How low can the lattice energy of rigid-ion SiF₄ be, over all crystal structures?

Ions are modelled as classical hard spheres with central point charges: Si⁴⁺ of radius 0.35 Å and F⁻ of radius 1.35 Å. Two ions that don't overlap have the energy Z_i Z_j/r, with r in Å, so the unit is e²/(4πε₀ Å), about 14.4 eV. The radii only define a model, which needn't reproduce a real compound. Bound E₀, the infimum of the Ewald energy per formula unit over all periodic arrangements with the composition SiF₄, at any density and with any cell.

Bounds are rounded outwards (lower ones down, upper ones up). Gaps and the bounds on M come from the printed energy bounds.

Onsager spreads each charge over its ion's surface. By Newton's theorem no pair energy changes, and the total with the self-energies Z²/(2R) is a nonnegative field energy. So E₀ ≥ −(16/0.35 + 4/1.35)/2 ≈ −(45.7143 + 2.963)/2 ≥ −24.4. Shells of like sign may overlap, since that only lowers their repulsion. So the cations' shells can grow by δ if the anions' shrink by δ. The best δ solves 16/(0.35 + δ)² = 4/(1.35 − δ)², and δ = 0.78 gives E₀ ≥ −(16/1.13 + 4/0.57)/2 ≈ −(14.1593 + 7.0175)/2 ≥ −10.59.

The contact distances are Si–Si 0.7, Si–F 1.7, F–F 2.7, and the radius ratio is 0.26. Each structure type (or its antitype) below has its free parameters tuned within a range and is shrunk until ions touch. Only the nearest shells are listed.
type | F around Si | touching, to 0.5% | volume (Å³) | E, at most
SiF₄ | 4 at 1.70, 4 at 2.75 | Si–F, F–F | 67.8 | −7.505
SnF₄ (c/a = 2) | 6 at 1.91, 8 at 3.31 | F–F | 55.7 | −7.267
The first is I-43m with a = 5.139, Si at (0, 0, 0), F at (0.191, 0.191, 0.191).
The SiF₄ type lies 3.085 above the better smearing bound. No shells overlap in it, so all of that is field energy.

More generally, replace each pair energy by a smooth h_ij(r) that is no larger beyond contact. If the matrix of Fourier transforms ĥ_ij(k) is positive semidefinite, the sum of h over all pairs and self-pairs is a sum of squares over k, so E₀ ≥ −[h_SiSi(0) + 4h_FF(0)]/2. A semidefinite program takes h_ij as a Gaussian-smoothed pair energy plus a polynomial in r² times a Gaussian, and interval arithmetic verifies it. Its dual is the relaxed optimum, a set of neighbour shells (uncertified, and counted only above 0.02 neighbours) that no crystal need have. Gaps are relative to the best lattice energy found.
method | F touching Si | h_SiSi(0), h_FF(0) | lower bound | gap | seconds (per Gaussian width)
ionic radii | – | 45.714, 0.741 | −24.4 | 225% | –
shifted radii | – | 14.159, 1.754 | −10.59 | 41% | –
degree 3 | 5.84 | 9.707, 1.670 | −8.194 | 9.2% | 0.5
degree 7 | 5.61 | 9.643, 1.629 | −8.080 | 7.7% | 0.8
degree 15 | 5.58 | 9.636, 1.624 | −8.066 | 7.5% | 2.0
degree 23 | 5.58 | 9.6345, 1.6240 | −8.066 | 7.5% | 2.7
So −8.066 ≤ E₀ ≤ −7.505.

nearest shells | relaxed optimum | SiF₄ type
Si around Si | 2.65 at 3.82, 12.7 at 4.87 | 8 at 4.45, 6 at 5.14
F around Si | 5.58 at 1.70, 27.2 at 4.03 | 4 at 1.70, 4 at 2.75
F around F | 11 at 2.70, 20 at 4.35 | 6 at 2.71, 3 at 2.78
Without the hard cores between like charges, the bound falls to −9.56, and the optimum has F–F pairs at 1.49.

Write E = −4M/1.7, so that M is the Madelung constant at the contact distance. The SiF₄ type has M ≥ 3.189, and no arrangement of these ions has M > 3.429.